A spin-6 Bose gas with collision energies 2, 6, 0, 6, 7, 2, 1: bounds for all particle numbers

N bosons of spin f = 6 share one spatial mode, so each has 13 states. With n_F the number of pairs of total spin F = 0, 2, 4, 6, 8, 10, 12,
H = 2 n₀ + 6 n₂ + 6 n₆ + 7 n₈ + 2 n₁₀ + n₁₂.
Bound the ground-state energy E_N for every N, and the energy per pair e = lim 2E_N/N².

After allowing for any numerical error, bounds are rounded outwards (lower ones down, upper ones up), and the certificate's constant and x_F terms down. Gaps and percentages come from the printed numbers.

The energy per pair is linear in the fractions x_F of pairs with each F, and any condensate bounds it from above. In one Zeeman state the x_F are squared Clebsch–Gordan coefficients, and the energies are about 1 for |6⟩, 1.478 for |5⟩, 3.282 for |4⟩, 3.583 for |3⟩, 2.560 for |2⟩, 3.173 for |1⟩ and 2.963 for |0⟩. The lowest has x = (0, 0, 0, 0, 0, 0, 1). Among all superpositions of two Zeeman states, the following have the two lowest interior minima. The state √p |5⟩ + √(1 − p) |4⟩ has at most (34/23) p² + 3.28180 (1 − p)² + (56/23) p(1 − p), which is at most 1.4490 at p = 0.888. The state √p |3⟩ + √(1 − p) |1⟩ has at most 3.58291 p² + 3.17257 (1 − p)² + 2.78862 p(1 − p), which is at most 2.3755 at p = 0.448. A search over all 13 amplitudes finds nothing below the best of these, so e ≤ 1.0000, with x ≈ (0, 0, 0, 0, 0, 0, 1.000).

For k = 1, …, 12, the rank-k multipole's square, N + 2 Σ R_k(F) n_F with the 6j symbol R_k(F) = 13{6 6 F; 6 6 k}, isn't negative. So G_k = Σ R_k(F) x_F ≥ −1/(N − 1), which tends to 0. Minimizing over the x_F under such conditions bounds e from below. Start from e ≥ 0 at x₄ = 1, and each time impose the violated one that gains most. Only the closest runners-up are named.
1. G₉ = (−9044 x₀ + 4522 x₂ − 3192 x₄ + 1505 x₆ + 2762 x₈ + 349 x₁₀ + 4 x₁₂)/9044 is −6/17 there. Imposing G₉ ≥ 0 gives e ≥ 0.9987, at x₄ = 1/799 and x₁₂ = 798/799. In its place, G₄ (which was −0.37) would give 0.5369, G₁ (which was −0.76) would give 0.4705 and G₆ (which was −0.27) would give 0.4219.
All 12 now hold. As Σ x_F = 1,
2 x₀ + 6 x₂ + 6 x₆ + 7 x₈ + 2 x₁₀ + x₁₂ ≥ 0.99874 + 2.83 G₉ + 3.83126 x₀ + 3.58626 x₂ + 4.53032 x₆ + 5.13698 x₈ + 0.89205 x₁₀,
so for every N, 0.99874 N(N − 1) − 2.83 N ≤ 2E_N ≤ N(N − 1). This certificate is rounded.

Unrounded, the best condensate has, for k ≤ 8, G₁ ≈ 0.86, G₂ ≈ 0.63, G₃ ≈ 0.39, G₄ ≈ 0.21, G₅ ≈ 0.092, G₆ ≈ 0.034, G₇ ≈ 0.010, G₈ ≈ 0.0024. Its excess of 0.00126 over 0.99874 comes from the certificate's terms (multiplier times value in the unrounded state), led by 2.83·0.000442 for G₉ (99%). The other 1% is rounding.

Any q of the bosons have at least the q-particle ground energy, so that energy per pair also bounds e. It can be taken for the plain H, or after subtracting the best multiples of the G_k.
q | levels | e ≥, plain | e ≥, with G_k | gap | time
2 | 7 | 0.0000 | 0.9987 | 0.058% | 1 ms
3 | 25 | 0.9999 | 0.9999 | 0.0044% | 30 ms
4 | 86 | 0.9999 | 0.9999 | 0.0044% | 70 ms
6 | 676 | 0.9999 | 0.9999 | 0.0044% | 0.5 s
Gaps are shares of 296/91 − 1.0000, the gain over the mean pair energy. So 0.9999 ≤ e ≤ 1.0000, with the lower bound from the row q = 3, whose own certificate isn't printed.

At finite N, the bounds on E_N are:
N | ≥ (same certificate) | ≥ (linear program at this N) | ≤ (diagonalization) | ≤ (condensate)
4 | 0.3 | 1.5 | 6.0 | 6.0
5 | 2.9 | 3.1 | 10.0 | 10.0
6 | 6.4 | 6.4 | 15.0 | 15.0
8 | 16.6 | 16.6 | 28.0 | 28.0
9 | 23.2 | 23.2 | 36.0 | 36.0